Rotating before bounding: the XY model on a triangle

Each site has a spin ½ with Pauli matrices X, Y, Z, and a string is a product of these. Enclose the lowest eigenvalue E₀ of
  (a) H = −X₁X₂ − X₁X₃ − X₂X₃ + 2Y₁Y₂ + 2Y₁Y₃ − Y₂Y₃
  (b) H = −2X₁X₂ − 3X₁X₃ − 3X₂X₃ − Y₁Y₂ − 4Y₁Y₃ − Y₂Y₃

Bounds, including intermediate ones, are rounded outwards (lower ones down, upper ones up). Percentages come from the rounded numbers as printed.

(a) A sum Σ aP of mutually anticommuting strings squares to Σ a², so it is at least −√(Σ a²). Splitting the terms into such groups,
  −X₁X₂ + 2Y₁Y₃ ≥ −√(1 + 4) = −√5
  2Y₁Y₂ − X₂X₃ ≥ −√(4 + 1) = −√5
  −X₁X₃ − Y₂Y₃ ≥ −√(1 + 1) = −√2
and E₀ ≥ −√2 − 2√5 ≥ −5.8864.

A unitary U = exp(iθG/2) keeps the spectrum but changes this bound, so G and θ can be chosen to improve it. A string P that anticommutes with G becomes U†PU = cP + i·sPG, where c = cos θ and s = sin θ. G = Z₁Y₂X₃ with c = 0.6, s = 0.8 sends
  −X₁X₃ → −0.6X₁X₃ − 0.8Y₁Y₂, −X₂X₃ → −0.6X₂X₃ + 0.8Z₁Z₂, 2Y₁Y₂ → 1.2Y₁Y₂ − 1.6X₁X₃, −Y₂Y₃ → −0.6Y₂Y₃ − 0.8Z₁Z₃
and gives H′ = −X₁X₂ − 2.2X₁X₃ + 0.4Y₁Y₂ − 0.6X₂X₃ + 0.8Z₁Z₂ + 2Y₁Y₃ − 0.6Y₂Y₃ − 0.8Z₁Z₃.
G = X₁Z₂Y₃ with c = 0.6, s = −0.8 sends
  −X₁X₂ → −0.6X₁X₂ + 0.8Y₂Y₃, −2.2X₁X₃ → −1.32X₁X₃ − 1.76Z₂Z₃, 0.8Z₁Z₂ → 0.48Z₁Z₂ + 0.64Y₁Y₃, 2Y₁Y₃ → 1.2Y₁Y₃ − 1.6Z₁Z₂, −0.6Y₂Y₃ → −0.36Y₂Y₃ − 0.48X₁X₂
and gives H″ = −1.08X₁X₂ + 0.44Y₂Y₃ − 1.32X₁X₃ − 1.76Z₂Z₃ + 0.4Y₁Y₂ − 0.6X₂X₃ − 1.12Z₁Z₂ + 1.84Y₁Y₃ − 0.8Z₁Z₃.

Grouping again,
  −1.08X₁X₂ − 1.76Z₂Z₃ + 1.84Y₁Y₃ ≥ −2.766
  −1.12Z₁Z₂ − 1.32X₁X₃ + 0.44Y₂Y₃ ≥ −1.787
  0.4Y₁Y₂ − 0.6X₂X₃ − 0.8Z₁Z₃ ≥ −1.078
so E₀ ≥ −5.631.

For an upper bound, use the original H and take the state (unnormalized, with Z = 1 on ↑):
  3|↑↑↑⟩ − |↑↓↓⟩ + 3|↓↑↓⟩ + 3|↓↓↑⟩ on sites 1, 2 and 3, with ⟨X₁X₂⟩ = ⟨X₁X₃⟩ = ⟨X₂X₃⟩ = 3/7, ⟨Y₁Y₂⟩ = ⟨Y₁Y₃⟩ = −6/7, ⟨Y₂Y₃⟩ = 6/7
This gives ⟨H⟩ = −3/7 − 3/7 − 3/7 + 2·(−6/7) + 2·(−6/7) − 6/7 = −39/7 ≤ −5.5714.

Hence −5.631 ≤ E₀ ≤ −5.5714, a gap of 1.1% of the trial energy's depth below the spectrum's mean (at 0). Numerically (uncertified) E₀ ≈ −5.5826, so the lower bound has 81% of the slack.

(b) Grouping the terms,
  −2X₁X₂ − Y₂Y₃ ≥ −√(4 + 1) = −√5
  −Y₁Y₂ − 3X₁X₃ ≥ −√(1 + 9) = −√10
  −3X₂X₃ − 4Y₁Y₃ ≥ −√(9 + 16) = −5
and E₀ ≥ −5 − √5 − √10 ≥ −10.3984.

G = Y₁X₂Z₃ with c = 0.6, s = −0.8 sends
  −2X₁X₂ → −1.2X₁X₂ − 1.6Z₁Z₃, −3X₂X₃ → −1.8X₂X₃ + 2.4Y₁Y₃, −Y₁Y₂ → −0.6Y₁Y₂ + 0.8Z₂Z₃, −4Y₁Y₃ → −2.4Y₁Y₃ − 3.2X₂X₃
and gives H′ = −1.2X₁X₂ − 1.6Z₁Z₃ − 3X₁X₃ − 5X₂X₃ − 0.6Y₁Y₂ + 0.8Z₂Z₃ − Y₂Y₃.

Grouping again,
  −1.2X₁X₂ + 0.8Z₂Z₃ ≥ −1.443
  −0.6Y₁Y₂ − 5X₂X₃ − 1.6Z₁Z₃ ≥ −5.284
  −3X₁X₃ − Y₂Y₃ ≥ −3.163
so E₀ ≥ −9.89.

For an upper bound, use the original H and take the state:
  |↑↑↑⟩ − 7|↑↑↓⟩ − 5|↑↓↑⟩ + 4|↑↓↓⟩ − 7|↓↑↑⟩ + 3|↓↑↓⟩ + 4|↓↓↑⟩ − 2|↓↓↓⟩ on sites 1, 2 and 3, with ⟨X₁X₂⟩ = ⟨X₂X₃⟩ = 10/13, ⟨X₁X₃⟩ = 12/13, ⟨Y₁Y₂⟩ = ⟨Y₂Y₃⟩ = 58/169, ⟨Y₁Y₃⟩ = 8/13
This gives ⟨H⟩ = −2·(10/13) − 3·(12/13) − 3·(10/13) − 58/169 − 4·(8/13) − 58/169 = −1650/169 ≤ −9.7633.

Hence −9.89 ≤ E₀ ≤ −9.7633, a gap of 1.3% of the trial energy's depth below the spectrum's mean (at 0). Numerically E₀ ≈ −9.7783, so the lower bound has 88% of the slack.